Ising model on the centred rectangular lattice, with J₁, J₂, J₃, J₄, J₅ and J₇

The infinite centred rectangular lattice consists of the integer points (x, y) with x + y even, with metric R² = x² + 2y². Each site has a spin σ = ±1, and H = Σ J σᵢσⱼ, counting each pair once, with couplings labelled by symmetry class.

class | R² | example | pairs per site
1 | 3 | (0,0) to (1,1) | 2
2 | 4 | (0,0) to (2,0) | 1
3 | 8 | (0,0) to (0,2) | 1
4 | 11 | (0,0) to (3,1) | 2
5 | 12 | (0,0) to (2,2) | 2
7 | 19 | (0,0) to (1,3) | 2

Bound the ground-state energy per site, E₀, for (J₁, J₂, J₃, J₄, J₅, J₇) = (−3, −1, 1, −1, 1, 1), (−5, 2, 5, −5, 5, 2), (6, 4, 2, 1, 2, −1) and (6, 2, 3, −1, 1, 1).

With spatial averages C = ⟨σᵢσⱼ⟩, the energy per site is E = 2J₁C₁ + J₂C₂ + J₃C₃ + 2J₄C₄ + 2J₅C₅ + 2J₇C₇. An inequality that holds in every state of a small cluster can be averaged over all the cluster's symmetry images. That makes it a linear constraint on these moments in any configuration, periodic or not. Below, a, b, c, … are the values on a cluster's sites, in order, and brackets give the classes of their pairs. Each step adds a constraint that the last optimum violates, and minimizes E again. The steps were picked from a wider search, with the final certificate known.

For (−3, −1, 1, −1, 1, 1), E = −6C₁ − C₂ + C₃ − 2C₄ + 2C₅ + 2C₇. Term by term, E ≥ −14 at the moments (C₁, C₂, C₃, C₄, C₅, C₇) = (1, 1, −1, 1, −1, −1).
On the straight row a (0,0), b (1,1), c (2,2) [ab, bc in class 1; ac in 5], ⟨(a−b+c)²⟩ = 3 − 4C₁ + 2C₅ ≥ 1, as the sum is odd, so L₁ = 1 − 2C₁ + C₅ ≥ 0. It was −2 at the last optimum; now linear programming gives E ≥ −10 at (1, 1, −1, 1, 1, −1).
On the right triangle a (0,0), b (2,0), c (0,2) [ab in 2; ac in 3; bc in 5], (a−b+c)² ≥ 1 gives L₂ = 1 − C₂ + C₃ − C₅ ≥ 0. It was −2; now E ≥ −8 at (1, 1, 1, 1, 1, −1).
On (0,0), (3,1), (1,3) [ab in 4; bc in 5; ac in 7], (a−b+c)² ≥ 1 gives L₃ = 1 − C₄ − C₅ + C₇ ≥ 0. It was −2, but (0, 1, −1, 1, −1, −1) still reaches −8.
On (−2,0), (0,0), (1,1) [bc in 1; ab in 2; ac in 4], (b+c−a)² ≥ 1 gives L₄ = 1 + C₁ − C₂ − C₄ ≥ 0. It was −1; now E ≥ −36/5 at (1/5, 3/5, −1, 3/5, −3/5, −1).
On (0,−2), (0,0), (1,1) [bc in 1; ab in 3; ac in 7], (a+b+c)² ≥ 1 gives L₅ = 1 + C₁ + C₃ + C₇ ≥ 0. It was −4/5; now E ≥ −20/3 at (1/3, 1, −1/3, 1/3, −1/3, −1).
The certificate is E + 20/3 = (11/3)L₁ + (1/3)L₂ + (4/3)L₃ + (2/3)L₄ + (2/3)L₅, in which no term is negative. From above, a search of periodic cells suggests σ = −1 only where y ≡ 0, 1, 2 mod 6 (6-site cell). Per cell 4 of 12, 0 of 6, 4 of 6, 4 of 12, 8 of 12 and 12 of 12 pairs are antiparallel, which matches the optimum, so E₀ = −20/3.
Relative to the ordering energy (a uniformly random configuration’s energy minus this one’s), 20/3, the gap went 110%, 50%, 20%, 20%, 8.0%, 0, and dropping one constraint reopens it to 110% (L₁), 5.0% (L₂), 20% (L₃), 8.0% (L₄) or 8.0% (L₅). For general couplings the multipliers are (J₃ + 2J₅ − 2J₁ − 2J₄)/3 on L₁, (J₃ + 4J₄ − 2J₁ − 3J₂ − 4J₅)/6 on L₂, (3J₂ + J₃ − 2J₁ − 8J₄ − 4J₅)/6 on L₃, (2J₁ − 3J₂ − J₃ − 4J₄ + 4J₅)/6 on L₄, (2J₁ + 3J₂ + 5J₃ − 4J₄ + 4J₅)/6 on L₅ and 2J₄ + 2J₇ − J₂ − J₃ on (1 + C₇). Varying J₅ alone, the proof holds for 0 ≤ J₅ ≤ 3/2. Below 0 the structure is beaten by σ = +1 everywhere, with moments (1, 1, 1, 1, 1, 1).

For (−5, 2, 5, −5, 5, 2), E = −10C₁ + 2C₂ + 5C₃ − 10C₄ + 10C₅ + 4C₇. With L₁ to L₅, E ≥ −27 at (0, −1, −1, 1, −1, 0).
On (1,−1), (0,0), (3,1) [ab in 1; bc in 4; ac in 5], (a−b+c)² ≥ 1 gives L₆ = 1 − C₁ − C₄ + C₅ ≥ 0. It was −1; now E ≥ −19 at (1/2, −1, −1, 1/2, 0, −1/2).
On (0,0), (2,0), (1,3) [ab in 2; ac, bc in 7], (a+b+c)² ≥ 1 gives L₇ = 1 + C₂ + 2C₇ ≥ 0. It was −1; now E ≥ −17 at (2/3, −1, −1, 2/3, 1/3, 0).
On (0,0), (1,1), (0,2) [ab, bc in 1; ac in 3], (a−b+c)² ≥ 1 gives L₈ = 1 − 2C₁ + C₃ ≥ 0. It was −4/3, but (0, −1, −1, 1, 0, 0) still reaches −17.
On (0,0), (3,1), (0,2) [ac in 3; ab, bc in 4], (a−b+c)² ≥ 1 gives L₉ = 1 + C₃ − 2C₄ ≥ 0. It was −2, but (0, −1, −1, 0, −1, 0) still reaches −17.
On the sites of L₂, (a+b+c)² ≥ 1 gives L₁₀ = 1 + C₂ + C₃ + C₅ ≥ 0. It was −2; now E ≥ −15 at (1/5, 1/5, −3/5, 1/5, −3/5, −3/5).
On a (1,−1), b (0,0), c (2,0), d (0,2), e (2,2) [ab, ac in 1; bc, de in 2; bd, ce in 3; be, cd in 5; ad, ae in 7], ⟨(a+b+c+d+e)²⟩ = 5 + 4C₁ + 4C₂ + 4C₃ + 4C₅ + 4C₇ ≥ 1, so L₁₁ = 1 + C₁ + C₂ + C₃ + C₅ + C₇ ≥ 0. It was −2/5; now E ≥ −29/2 at (1/4, 1/2, −1/2, 1/4, −1/2, −3/4).
The certificate is E + 29/2 = (15/4)L₁ + (5/4)L₅ + 5L₆ + (3/4)L₇ + (5/2)L₉ + (5/4)L₁₁. Take σ = −1 only where x + 3y ≡ 0, 2, 4, 6 mod 16 (8-site cell). Per cell 6 of 16, 2 of 8, 6 of 8, 6 of 16, 12 of 16 and 14 of 16 pairs are antiparallel, which matches the optimum, so E₀ = −29/2.
Relative to the ordering energy, 29/2, the gap went 86%, 31%, 17%, 17%, 17%, 3.4%, 0, and dropping one constraint reopens it to 3.4% (L₅), 17% (L₆), 3.4% (L₇), 3.4% (L₉) or 3.4% (L₁₁). Dropping just L₁ costs nothing. The simpler choice of σ = −1 only where y ≡ 0, 1, 2 mod 6 (6-site cell) has moments (1/3, 1, −1/3, 1/3, −1/3, −1), so the certificate's nonzero term is L₁₁ = 2/3, and it lies (5/4)·(2/3) = 5/6 above the lower bound.

For (6, 4, 2, 1, 2, −1), E = 12C₁ + 4C₂ + 2C₃ + 2C₄ + 4C₅ − 2C₇. With L₁ to L₁₁, E ≥ −22 at (−1, −1, 1, −1, −1, 1).
On the sites of L₁, (a+b+c)² ≥ 1 gives L₁₂ = 1 + 2C₁ + C₅ ≥ 0. It was −2; now E ≥ −18 at (−1, −1, −1, −1, 1, 1).
On the sites of L₈, (a+b+c)² ≥ 1 gives L₁₃ = 1 + 2C₁ + C₃ ≥ 0. It was −2; now E ≥ −14 at (−1, −1, 1, −1, 1, 1).
On the sites of L₇, (a+b−c)² ≥ 1 gives L₁₄ = 1 + C₂ − 2C₇ ≥ 0. It was −2; now E ≥ −12 at (−1, −1, 1, −1, 1, 0).
On the sites of L₄, (a+b+c)² ≥ 1 gives L₁₅ = 1 + C₁ + C₂ + C₄ ≥ 0. It was −2; now E ≥ −26/3 at (−2/3, −1, 1/3, 2/3, 1/3, 0).
On (0,0), (2,0), (1,1) [ac, bc in 1; ab in 2], (a+b+c)² ≥ 1 gives L₁₆ = 1 + 2C₁ + C₂ ≥ 0. It was −4/3, but (−1/3, −1/3, −1/3, −1/3, −1/3, 1/3) still reaches −26/3.
On a (0,0), b (2,0), c (−1,1), d (1,1), e (0,2) [ac, ad, bd, ce, de in 1; ab, cd in 2; ae in 3; bc in 4; be in 5], ⟨(a+b+c+d+e)²⟩ = 5 + 10C₁ + 4C₂ + 2C₃ + 2C₄ + 2C₅ ≥ 1, so L₁₇ = 2 + 5C₁ + 2C₂ + C₃ + C₄ + C₅ ≥ 0. It was −4/3; now E ≥ −22/3 at (−1/9, 5/9, −7/9, −1, −7/9, 7/9).
On the sites of L₆, (a+b+c)² ≥ 1 gives L₁₈ = 1 + C₁ + C₄ + C₅ ≥ 0. It was −8/9; now E ≥ −34/5 at (−1/5, 1/5, −3/5, −1/5, −3/5, 3/5).
On a (0,0), b (2,0), c (1,1), d (0,2), e (2,2) [ac, bc, cd, ce in 1; ab, de in 2; ad, be in 3; ae, bd in 5], ⟨(a+b+c+d+e)²⟩ = 5 + 8C₁ + 4C₂ + 4C₃ + 4C₅ ≥ 1, so L₁₉ = 1 + 2C₁ + C₂ + C₃ + C₅ ≥ 0. It was −2/5; now E ≥ −20/3 at (−1/3, 1/3, −1/3, −1/3, −1/3, 2/3).
The certificate is E + 20/3 = (5/3)L₁₂ + (1/3)L₁₃ + L₁₄ + (4/3)L₁₇ + (2/3)L₁₈ + (1/3)L₁₉. Take σ = −1 only where 3x − y ≡ 0, 2, 8 mod 12 (6-site cell). Per cell 8 of 12, 2 of 6, 4 of 6, 8 of 12, 8 of 12 and 2 of 12 pairs are antiparallel, which matches the optimum, so E₀ = −20/3.
Relative to the ordering energy, 20/3, the gap went 230%, 170%, 110%, 80%, 30%, 30%, 10%, 2.0%, 0, and dropping one constraint reopens it to 20% (L₁₂), 2.0% (L₁₃), 20% (L₁₄), 20% (L₁₇), 8.0% (L₁₈) or 2.0% (L₁₉). As C₂ = 1/3 − (1/3)L₁₂ − (2/3)L₁₃ + (1/3)L₁₇ − (1/3)L₁₈ + (1/3)L₁₉, any configuration within ε of E₀ has 1/3 − 2ε ≤ C₂ ≤ 1/3 + ε.

For (6, 2, 3, −1, 1, 1), E = 12C₁ + 2C₂ + 3C₃ − 2C₄ + 2C₅ + 2C₇. With L₁ to L₁₉, E ≥ −8 at (−1/2, 0, 0, 1/2, 0, −1/2).
On a (1,−1), b (0,0), c (2,0), d (1,1), e (0,2) [ab, ac, bd, cd, de in 1; bc in 2; ad, be in 3; ce in 5; ae in 7], ⟨(a+b+c+d+e)²⟩ = 5 + 10C₁ + 2C₂ + 4C₃ + 2C₅ + 2C₇ ≥ 1, so L₂₀ = 2 + 5C₁ + C₂ + 2C₃ + C₅ + C₇ ≥ 0. It was −1; now E ≥ −47/7 at (−3/7, −1/7, 3/7, 5/7, −1/7, −3/7).
On a (−1,−1), b (3,−1), c (0,0), d (2,0), e (−1,1), f (3,1), g (0,2), k (2,2), add these lines, whose means follow the arrows:
  3(eg + fk) + 2(ce + df) → 10C₁
  −2(cd + gk) → −4C₂
  2(ae + bf + cg + dk) → 8C₃
  −2(ad + bc + ek + fg) − 3(cf + de) → −14C₄
  −3(ck + dg) → −6C₅
  2(ag + bk) → 4C₇
  2ab − 2ef → 0, in a further class 6, with R² = 16
Over 2⁸ states the least sum is −10, so L₂₁ = 5 + 5C₁ − 2C₂ + 4C₃ − 7C₄ − 3C₅ + 2C₇ ≥ 0. It was −4/7; now E ≥ −217/33 at (−13/33, −7/33, 13/33, 23/33, −7/33, −13/33).
On a (−1,−1), b (1,−1), c (3,−1), d (0,0), e (2,0), f (−1,1), g (3,1), k (0,2), l (2,2), add:
  4(df + eg + fk + gl) + 3(ad + bd + be + ce) → 28C₁
  6(ab + bc) − 2(de + kl) → 8C₂
  3(af + cg + dk + el) → 12C₃
  −3(dg + ef + fl + gk) → −12C₄
  2(bf + bg) − 2(dl + ek) → 0, in class 5
  3(ak + bk + bl + cl) → 12C₇
  3ac − 3fg → 0, in class 6
Over 2⁹ states the least sum is −20, so L₂₂ = 5 + 7C₁ + 2C₂ + 3C₃ − 3C₄ + 3C₇ ≥ 0. It was −3/11; now E ≥ −13/2 at (−1/2, 0, 1/2, 1/2, 0, −1/2).
The certificate is E + 13/2 = (1/24)L₇ + (7/4)L₁₂ + (71/72)L₁₆ + (3/4)L₂₀ + (1/6)L₂₁ + (5/18)L₂₂. Take σ = −1 only at (0,0), (2,0), (4,0), (−1,1), (5,1), (2,2), (−1,3), (5,3), with periods (0,4), (8,0) (16-site cell). Per cell 24 of 32, 8 of 16, 4 of 16, 8 of 32, 16 of 32 and 24 of 32 pairs are antiparallel, which matches the optimum, so E₀ = −13/2.
Relative to the ordering energy, 13/2, the gap went 23%, 3.3%, 1.2%, 0, and dropping one constraint reopens it to 7.7% (L₁₂), 5.4% (L₁₆), 7.7% (L₂₀), 0.85% (L₂₁) or 1.2% (L₂₂). Dropping just L₇ costs nothing. As C₂ = −(7/12)L₇ − (1/2)L₁₂ − (5/36)L₁₆ − (1/2)L₂₀ − (1/3)L₂₁ + (7/9)L₂₂, any configuration within ε of E₀ has −14ε ≤ C₂ ≤ (14/5)ε.

The searches whose results were kept took 0.4 s.